H₅⁴⁺ as an irregular cluster: a lower bound from the local energy, built term by term

An electron moves around these fixed nuclei, with positions (x, y, z) in bohr:
  1: charge 1 at (2, 0.3, 0.4)
  2: charge 1 at (0.3, −0.3, −1.2)
  3: charge 1 at (−0.5, 1.7, 0.1)
  4: charge 1 at (−1.8, −0.2, 0.3)
  5: charge 1 at (0, −1.5, 0.4)
E is the ground-state energy. In atomic units, without the constant repulsion between the nuclei, H = −∇²/2 + V, where V is the sum over the nuclei of −(charge)/(distance from the nucleus). Write Δ for ∇².
A variational calculation with many Gaussians gives E ≈ −2.4237 (computed). The task is to prove a lower bound without a basis set.

Terms that are alike share a coefficient, and are written as sums:
  Σ is over all the nuclei
  Σ_A is over nucleus 1
  Σ_B is over nucleus 2
  Σ_C is over nucleus 3
  Σ_D is over nucleus 4
  Σ_F is over nucleus 5
  Σ_K is over the pair (2, 5), 2.0 apart
  Σ_L is over the pair (4, 5), 2.2 apart
  Σ_M is over the pair (3, 4), 2.3 apart
  Σ_N is over the pair (1, 2), 2.4 apart
  Σ_O is over the pair (2, 3), 2.5 apart
  Σ_P is over the pair (2, 4), 2.6 apart
  Σ_U is over the triple (1, 2, 5)
Inside a sum, a, b and d are the electron's distances from the first, second and third nucleus. So |∇a| = 1 and Δa = 2/a, and c = ∇a·∇b is the cosine of the angle between the directions to the two nuclei. Also r² = x² + y² + z².

The local energy of φ = exp(−S) is
  W = Hφ/φ = V + ΔS/2 − |∇S|²/2.
For any state ψ, integration by parts gives ⟨ψ|H − W|ψ⟩ = ∫|∇ψ − ψ∇φ/φ|²/2 ≥ 0, so E ≥ inf W (Barta's inequality). Here S must be finite inside the region. It may have cusps, but no kink across a surface, which would add a delta function to W. W is concave in the coefficients of S, so optimizing them is a convex problem with one constraint for each configuration, and only a few constraints are active. Adding a multiple of f to S changes W at the rate Δf/2 − ∇S·∇f. It can raise the best bound by at most its coefficient times the sum of these rates, weighted by the active constraints' Lagrange multipliers. Limits are for ε → 0⁺. Where W diverges, the constraint is that its leading coefficient is not negative, and the rates are those of that coefficient. The rates use the printed coefficients. Multipliers and optimized values are only computed. The multipliers add up to 1, apart from those where W diverges, and negligible ones are left out. “Proved” means that W ≥ the bound was verified for all configurations by interval arithmetic on boxes, with 1/r as a coordinate far away, and with each pole bounded through its coefficient. Proved bounds are rounded down, and the gaps and their percentages come from the bounds and E as printed.

Start with S = α Σ_A(a) + β Σ_B(a) + γ Σ_C(a) + δ Σ_D(a) + η Σ_F(a), a product of orbitals on all the nuclei. W's poles at the nuclei must not be negative, so α ≥ 1, β ≥ 1, γ ≥ 1, δ ≥ 1 and η ≥ 1. But far away all the ∇a are parallel, so |∇S|² tends to at least 25, and the best bound is only −25/2. S needs each cusp only near its own nucleus.

Each new term comes from a scan of simple ones, with additive constants sized from the variational calculation. Every candidate in turn is added, with all the coefficients roughly optimized, and one is picked by how close its bound comes to the computed E, with a penalty for a long formula. The other candidates shown are sampled afterwards, favouring those that gain, but leaving out any that beat it or nearly tie. Pairs of the candidates shown are tried too, though some may be skipped. A pair is kept only if it looks clearly better than those tried that include the term picked and have no tiny coefficient. The search also tries dropping a term that it added earlier, or changing any additive constant in it. These tries are reported only when they are adopted.

Round 1. About 390 candidates are tried for a term ζf, including these:
  f = Σ_N(a/(1 + b)), Δf = Σ_N(2/(a(1 + b)) − 2a/(b(1 + b)²) − 2c/(1 + b)² + 2a/(1 + b)³).
  f = Σ_K(ln(a² + b²)), Δf = Σ_K(12/(a² + b²) − 4a²/(a² + b²)² − 4b²/(a² + b²)² − 8abc/(a² + b²)²).
  f = Σ_O((a − b)²/(a + b)²), Δf = Σ_O(4(a − b)/(a(a + b)²) − 4(a − b)/(b(a + b)²) + 4(1 − c)/(a + b)² − 4(a − b)²/(a(a + b)³) − 4(a − b)²/(b(a + b)³) + 12(1 + c)(a − b)²/(a + b)⁴).
  f = ln(Σ(exp(−a))), for which, with m for the sum, ∇m = Σ((−exp(−a))∇a), Δm = Σ((1 − 2/a) exp(−a)) and Δf = Δm/m − |∇m|²/m².
With all the coefficients optimized again:
  f | best ζ | bound
  Σ_N(a/(1 + b)) | −0.78 | −7.64
  Σ_K(ln(a² + b²)) | no gain (meaning under about 1% of what is left to gain)
  Σ_O((a − b)²/(a + b)²) | −1.4 | −6.24
  ln(Σ(exp(−a))) | −1.2 | −2.53
Keep ln(Σ(exp(−a))), so that S = α Σ_A(a) + β Σ_B(a) + γ Σ_C(a) + δ Σ_D(a) + η Σ_F(a) + ζ ln(Σ(exp(−a))).
With ζ = −1.23, η = 0.14, δ = 0.09, γ = 0.09, β = 0.17 and α = 0.09, E ≥ −2.535 is proved, which leaves a gap of 0.11 to the computed E.
At the optimum, the active constraints are:
  (1) (0, 0, 0.2), 1.5 from nuclei 2 and 5: multiplier 0.56
  (2) (0.5, −0.3, −1.7), 0.54 from nucleus 2: multiplier 0.26
  (3) (−0.04, −1.91, 0.62), 0.47 from nucleus 5: multiplier 0.11
  (4) (−2.16, −0.17, 0.41), 0.38 from nucleus 4: multiplier 0.07

Round 2. About 350 candidates are tried for a term κf, including these:
  f = 1/(5 + r²), Δf = 8r²/(5 + r²)³ − 6/(5 + r²)².
  f = Σ_O((a − b)³), Δf = Σ_O(−6a²/b + 30a + 6b²/a − 30b − 12ac + 12bc).
  f = Σ_M((a − b)⁴), Δf = Σ_M(8(a − b)³/a − 8(a − b)³/b + 24(1 − c)(a − b)²).
  f = Σ_B(ln(2 + a²)), Δf = Σ_B(6/(2 + a²) − 4a²/(2 + a²)²).
  f = √(5 + r²), Δf = 3/√(5 + r²) − r²/((5 + r²)√(5 + r²)).
  f = Σ_A(ln(0.5 + a²)), Δf = Σ_A(6/(0.5 + a²) − 4a²/(0.5 + a²)²).
One more from the sample is left out, because its weighted sum of rates is unreliable.
With all the coefficients optimized again:
  f | rates at (1), (2), (3), (4) | weighted sum | best κ | bound
  1/(5 + r²) | −0.11, 0.064, 0.066, 0.065 | −0.033 | −1.1 | −2.512
  Σ_O((a − b)³) | −2.4, 13, −1.3, 0.74 | 1.9 | no gain
  Σ_M((a − b)⁴) | 0.015, 0.11, −0.54, −43 | −3.0 | −0.00085 | −2.529
  Σ_B(ln(2 + a²)) | 0.19, 0.44, −0.75, −0.76 | 0.085 | 0.11 | −2.523
  √(5 + r²) | 0.63, −0.55, −0.67, −0.77 | 0.082 | 0.70 | −2.490
  Σ_A(ln(0.5 + a²)) | 0.35, −0.51, −0.63, −0.69 | −0.054 | −0.079 | −2.528
Keep √(5 + r²), so that S = α Σ_A(a) + β Σ_B(a) + γ Σ_C(a) + δ Σ_D(a) + η Σ_F(a) + ζ ln(Σ(exp(−a))) + κ√(5 + r²).
With κ = 0.7, ζ = −1.39, η = −0.02, δ = −0.04, γ = −0.088, β = 0.05 and α = −0.06, E ≥ −2.493 is proved, which leaves a gap of 0.069.
At the optimum, the active constraints with the largest multipliers are:
  (1) (0.68, 0.68, −0.87), 1.1 from nucleus 2: multiplier 0.32
  (2) (−0.6, −0.8, −0.4), 1.2 from nucleus 5: multiplier 0.27
  (3) (0.9, −0.9, −0.5), 1.1 from nucleus 2: multiplier 0.21
  (4) (−2.2, −0.1, 0.4), 0.42 from nucleus 4: multiplier 0.08

Round 3. About 340 candidates are tried for a term νf, including these:
  f = ln(Σ_A(exp(−2a)) + 0.5 Σ_B(exp(−2a)) + Σ_C(exp(−2a)) + Σ_D(exp(−2a)) + Σ_F(exp(−2a))).
  f = Σ_M(1/(a² + b²)), Δf = Σ_M(−12/(a² + b²)² + 8a²/(a² + b²)³ + 8b²/(a² + b²)³ + 16abc/(a² + b²)³).
  f = ln(0.5 Σ_A(exp(−0.8a)) + Σ_B(exp(−0.8a)) + Σ_C(exp(−0.8a)) + Σ_D(exp(−0.8a)) + Σ_F(exp(−0.8a))).
  f = Σ_M((a − b)³), Δf = Σ_M(−6a²/b + 30a + 6b²/a − 30b − 12ac + 12bc).
  f = ln(Σ_A(exp(−2a)) + Σ_B(exp(−2a)) + Σ_C(exp(−2a)) + 1.5 Σ_D(exp(−2a)) + Σ_F(exp(−2a))).
With all the coefficients optimized again:
  f | best ν | bound
  ln(Σ_A(exp(−2a)) + 0.5 Σ_B(exp(−2a)) + Σ_C(exp(−2a)) + Σ_D(exp(−2a)) + Σ_F(exp(−2a))) | 0.051 | −2.478
  Σ_M(1/(a² + b²)) | no gain
  ln(0.5 Σ_A(exp(−0.8a)) + Σ_B(exp(−0.8a)) + Σ_C(exp(−0.8a)) + Σ_D(exp(−0.8a)) + Σ_F(exp(−0.8a))) | −0.93 | −2.480
  Σ_M((a − b)³) | no gain
  ln(Σ_A(exp(−2a)) + Σ_B(exp(−2a)) + Σ_C(exp(−2a)) + 1.5 Σ_D(exp(−2a)) + Σ_F(exp(−2a))) | 0.044 | −2.482
Keep ln(Σ_A(exp(−2a)) + 0.5 Σ_B(exp(−2a)) + Σ_C(exp(−2a)) + Σ_D(exp(−2a)) + Σ_F(exp(−2a))), so that S = α Σ_A(a) + β Σ_B(a) + γ Σ_C(a) + δ Σ_D(a) + η Σ_F(a) + ζ ln(Σ(exp(−a))) + κ√(5 + r²) + ν ln(Σ_A(exp(−2a)) + 0.5 Σ_B(exp(−2a)) + Σ_C(exp(−2a)) + Σ_D(exp(−2a)) + Σ_F(exp(−2a))).
With ν = 0.05, κ = 0.8, ζ = −1.55, η = −0.04, δ = −0.07, γ = −0.115, β = 0.02 and α = −0.102, E ≥ −2.481 is proved, which leaves a gap of 0.057.
At the optimum, the active constraints with the largest multipliers are:
  (1) (0.8, 0.4, −1.2), 0.86 from nucleus 2: multiplier 0.39
  (2) (−0.5, −1, −0.1), 0.87 from nucleus 5: multiplier 0.3
  (3) (0.74, −1.03, −0.04), 0.98 from nucleus 5: multiplier 0.13
  (4) (−2.15, 0.09, 0.46), 0.48 from nucleus 4: multiplier 0.09

Round 4. About 340 candidates are tried for a term τf, including these:
  f = Σ_N(ab/(1 + a + b)), Δf = Σ_N(2a/(b(1 + a + b)) + 2b/(a(1 + a + b)) + 2c/(1 + a + b) − 2a(2 + c)/(1 + a + b)² − 2b(2 + c)/(1 + a + b)² + 4ab(1 + c)/(1 + a + b)³).
  f = ln(Σ_A(exp(−1.2a)) + Σ_B(exp(−1.2a)) + 2 Σ_C(exp(−1.2a)) + Σ_D(exp(−1.2a)) + Σ_F(exp(−1.2a))).
  f = Σ_L((a − b)³), Δf = Σ_L(−6a²/b + 30a + 6b²/a − 30b − 12ac + 12bc).
  f = Σ_N((a − b)²), Δf = Σ_N(12 − 4a/b − 4b/a − 4c).
  f = xy/(0.5 + r²), Δf = 8r²xy/(0.5 + r²)³ − 14xy/(0.5 + r²)².
  f = Σ_U(ln(a + b + d)).
With all the coefficients optimized again:
  f | best τ | bound
  Σ_N(ab/(1 + a + b)) | −0.10 | −2.471
  ln(Σ_A(exp(−1.2a)) + Σ_B(exp(−1.2a)) + 2 Σ_C(exp(−1.2a)) + Σ_D(exp(−1.2a)) + Σ_F(exp(−1.2a))) | 0.11 | −2.474
  Σ_L((a − b)³) | 0.00092 | −2.476
  Σ_N((a − b)²) | 0.0075 | −2.470
  xy/(0.5 + r²) | no gain
  Σ_U(ln(a + b + d)) | no gain
Keep Σ_N((a − b)²), so that S = α Σ_A(a) + β Σ_B(a) + γ Σ_C(a) + δ Σ_D(a) + η Σ_F(a) + ζ ln(Σ(exp(−a))) + κ√(5 + r²) + ν ln(Σ_A(exp(−2a)) + 0.5 Σ_B(exp(−2a)) + Σ_C(exp(−2a)) + Σ_D(exp(−2a)) + Σ_F(exp(−2a))) + τ Σ_N((a − b)²).
With τ = 0.008, ν = 0.05, κ = 0.7, ζ = −1.53, η = −0.014, δ = −0.05, γ = −0.09, β = 0.047 and α = −0.1, E ≥ −2.472 is proved, which leaves a gap of 0.048.

Round 5. About 330 candidates are tried for a term ξf, including these:
  f = ln(Σ_A(exp(−0.8a)) + Σ_B(exp(−0.8a)) + Σ_C(exp(−0.8a)) + Σ_D(exp(−0.8a)) + 0.5 Σ_F(exp(−0.8a))).
  f = Σ_P((a − b)³), Δf = Σ_P(−6a²/b + 30a + 6b²/a − 30b − 12ac + 12bc).
  f = Σ_O((a − b)⁴), Δf = Σ_O(8(a − b)³/a − 8(a − b)³/b + 24(1 − c)(a − b)²).
  f = ln(Σ_A(exp(−a)) + Σ_B(exp(−a)) + Σ_C(exp(−a)) + Σ_D(exp(−a)) + 2 Σ_F(exp(−a))).
  f = ln(Σ_A(exp(−2a)) + Σ_B(exp(−2a)) + Σ_C(exp(−2a)) + 2 Σ_D(exp(−2a)) + Σ_F(exp(−2a))).
  f = ln(Σ_A(exp(−0.8a)) + Σ_B(exp(−0.8a)) + Σ_C(exp(−0.8a)) + Σ_D(exp(−0.8a)) + 2 Σ_F(exp(−0.8a))).
With all the coefficients optimized again:
  f | best ξ | bound
  ln(Σ_A(exp(−0.8a)) + Σ_B(exp(−0.8a)) + Σ_C(exp(−0.8a)) + Σ_D(exp(−0.8a)) + 0.5 Σ_F(exp(−0.8a))) | 0.26 | −2.470
  Σ_P((a − b)³) | no gain
  Σ_O((a − b)⁴) | 0.00018 | −2.469
  ln(Σ_A(exp(−a)) + Σ_B(exp(−a)) + Σ_C(exp(−a)) + Σ_D(exp(−a)) + 2 Σ_F(exp(−a))) | −0.31 | −2.461
  ln(Σ_A(exp(−2a)) + Σ_B(exp(−2a)) + Σ_C(exp(−2a)) + 2 Σ_D(exp(−2a)) + Σ_F(exp(−2a))) | 0.028 | −2.469
  ln(Σ_A(exp(−0.8a)) + Σ_B(exp(−0.8a)) + Σ_C(exp(−0.8a)) + Σ_D(exp(−0.8a)) + 2 Σ_F(exp(−0.8a))) | −0.52 | −2.460
Keep ln(Σ_A(exp(−0.8a)) + Σ_B(exp(−0.8a)) + Σ_C(exp(−0.8a)) + Σ_D(exp(−0.8a)) + 2 Σ_F(exp(−0.8a))), so that S = α Σ_A(a) + β Σ_B(a) + γ Σ_C(a) + δ Σ_D(a) + η Σ_F(a) + ζ ln(Σ(exp(−a))) + κ√(5 + r²) + ν ln(Σ_A(exp(−2a)) + 0.5 Σ_B(exp(−2a)) + Σ_C(exp(−2a)) + Σ_D(exp(−2a)) + Σ_F(exp(−2a))) + τ Σ_N((a − b)²) + ξ ln(Σ_A(exp(−0.8a)) + Σ_B(exp(−0.8a)) + Σ_C(exp(−0.8a)) + Σ_D(exp(−0.8a)) + 2 Σ_F(exp(−0.8a))).
With ξ = −0.5, τ = 0.009, ν = 0.05, κ = 0.9, ζ = −1.28, η = −0.14, δ = −0.08, γ = −0.165, β = 0.006 and α = −0.144, E ≥ −2.462 is proved, which leaves a gap of 0.038.

In all, S = −0.144 Σ_A(a) + 0.006 Σ_B(a) − 0.165 Σ_C(a) − 0.08 Σ_D(a) − 0.14 Σ_F(a) − 1.28 ln(Σ(exp(−a))) + 0.9√(5 + r²) + 0.05 ln(Σ_A(exp(−2a)) + 0.5 Σ_B(exp(−2a)) + Σ_C(exp(−2a)) + Σ_D(exp(−2a)) + Σ_F(exp(−2a))) + 0.009 Σ_N((a − b)²) − 0.5 ln(Σ_A(exp(−0.8a)) + Σ_B(exp(−0.8a)) + Σ_C(exp(−0.8a)) + Σ_D(exp(−0.8a)) + 2 Σ_F(exp(−0.8a)))
gives E ≥ −2.462. The gap is 1.6% of the binding energy, −E.